Building the Kantorovich potential of three electrons on 12 sites of a square lattice

A finite lattice model has three electrons, at most one per site. The sites are A (1,0), B (0,1), C (1,1), D (2,1), E (1,2), F (2,2), G (3,2), H (1,3), J (2,3), K (3,3), L (2,4), M (3,4):

    A
  B C D
    E F G
    H J K
      L M

The Coulomb pair energy 60/r is rounded to w = 60, 42, 30, 27, 21, 20, 19, 17, 15, 14, 13 at squared distances r² = 1, 2, 4, 5, 8, 9, 10, 13, 17, 18, 20. The mean occupations are ρ = A 0.4, B 0.3, C 0.1, D 0.3, E 0.3, F 0.2, G 0.2, H 0.3, J 0.3, K 0.1, L 0.3, M 0.2. A plan is a mixture of configurations (lists of occupied sites) with these means, and V is the least mean repulsion of any plan. No quantum state with these occupations has less.

The pair energies are
   B  C  D  E  F  G  H  J  K  L  M
A 42 60 42 30 27 21 20 19 17 15 13
B    60 30 42 27 19 27 21 17 17 14
C       60 60 42 27 30 27 21 19 17
D          42 60 42 27 30 27 20 19
E             60 30 60 42 27 27 21
F                60 42 60 42 30 27
G                   27 42 60 27 30
H                      60 30 42 27
J                         60 60 42
K                            42 60
L                               60

Given any potential u on the sites, call a configuration's repulsion minus its sum of u its net energy. If c is the lowest of the 220 net energies, averaging gives V ≥ c + Σ u_i ρ_i. Start from the Hartree potential Σ_{j≠i} w_ij ρ_j, rounded: u = A 70, B 78, C 120, D 94, E 107, F 120, G 91, H 98, J 109, K 102, L 85, M 79. The lowest is CHK, with c = 81 − 120 − 98 − 102 = −239, so V ≥ −239 + 279.5 = 40.5.

If every lowest configuration has at most k electrons in a set S, but ρ(S) > k, raising u on S by δ gains δ(ρ(S) − k), until a fuller configuration ties. Each step scans many sets for an S with a large gain. It lists the configurations that are lowest, then one that ties with them soonest and its present net energy.
1. S = ABDEFGHJKLM has ρ = 2.9 but gets 2 from CHK. BFK has 3 there, at 86 − 78 − 120 − 102 = −214, so δ = 25. Now u = (95, 103, 120, 119, 132, 145, 116, 123, 134, 127, 110, 104), c = −289, V ≥ 63.
2. S = ABCDEGHJLM has ρ = 2.7 but gets at most 2 from BFK, CHK. BDJ has 3 there, at 81 − 103 − 119 − 134 = −275, so δ = 14. Now u = (109, 117, 134, 133, 146, 145, 130, 137, 148, 127, 124, 118), c = −317, V ≥ 72.8.
3. S = AF has ρ = 0.6 but gets none from BDJ, CGH, CHK. AEJ has 1 there, at 91 − 109 − 146 − 148 = −312, so δ = 5. Now u = (114, 117, 134, 133, 146, 150, 130, 137, 148, 127, 124, 118), c = −317, V ≥ 75.8.
4. S = ADHLM has ρ = 1.5 but gets 1 from AEJ, BDJ, BFL, BFM, CFL, CGH, CHK. AFL has 2 there, at 72 − 114 − 150 − 124 = −316, so δ = 1. Now u = (115, 117, 134, 134, 146, 150, 130, 138, 148, 127, 125, 119), c = −318, V ≥ 76.3.
5. S = ABDEFGHK has ρ = 2.1 but gets at most 2 from AEJ, AFL, BDJ, BFL, BFM, CFL, CGH, CHK, DHM. AGH has 3 there, at 68 − 115 − 130 − 138 = −315, so δ = 3. Now u = (118, 120, 134, 137, 149, 153, 133, 141, 148, 130, 125, 119), c = −324, V ≥ 76.6.
6. S = ABCDEGKLM has ρ = 2.2 but gets 2 from AEJ, AFL, AGH, BDJ, BFL, BFM, CGH, CHK, DHK, DHM. AEK has 3 there, at 74 − 118 − 149 − 130 = −323, so δ = 1. Now u = (119, 121, 135, 138, 150, 153, 134, 141, 148, 131, 126, 120), c = −326, V ≥ 76.8.

No set is short now, yet the lowest configurations still can't be mixed into ρ. Maximizing over all potentials at once, a linear program, gives u = (121, 123, 137, 138, 150, 150, 133, 142, 148, 130, 129, 121), c = −328 and V ≥ 76.9. Its lowest configurations do yield a plan, which attains that bound:
probability | configuration | repulsion | sum of u
0.2 | BDJ | 30 + 21 + 30 = 81 | 409
0.1 | AEJ | 30 + 19 + 42 = 91 | 419
0.1 | AEM | 30 + 13 + 21 = 64 | 392
0.1 | AFL | 27 + 15 + 30 = 72 | 400
0.1 | AGH | 21 + 20 + 27 = 68 | 396
0.1 | BFL | 27 + 17 + 30 = 74 | 402
0.1 | CHK | 30 + 21 + 30 = 81 | 409
0.1 | DHM | 27 + 19 + 27 = 73 | 401
0.1 | EGL | 30 + 27 + 27 = 84 | 412
Hence V = 0.2·81 + 0.1·91 + 0.1·64 + 0.1·72 + 0.1·68 + 0.1·74 + 0.1·81 + 0.1·73 + 0.1·84 = 76.9, which is 63.01 below the mean field, Σ_{i<j} w_ij ρ_i ρ_j = 139.91. Relative to that 63.01, the gap was 58% initially, 22% after step 1, 1.7% after step 3, 0.48% after step 5 and 0.16% after step 6.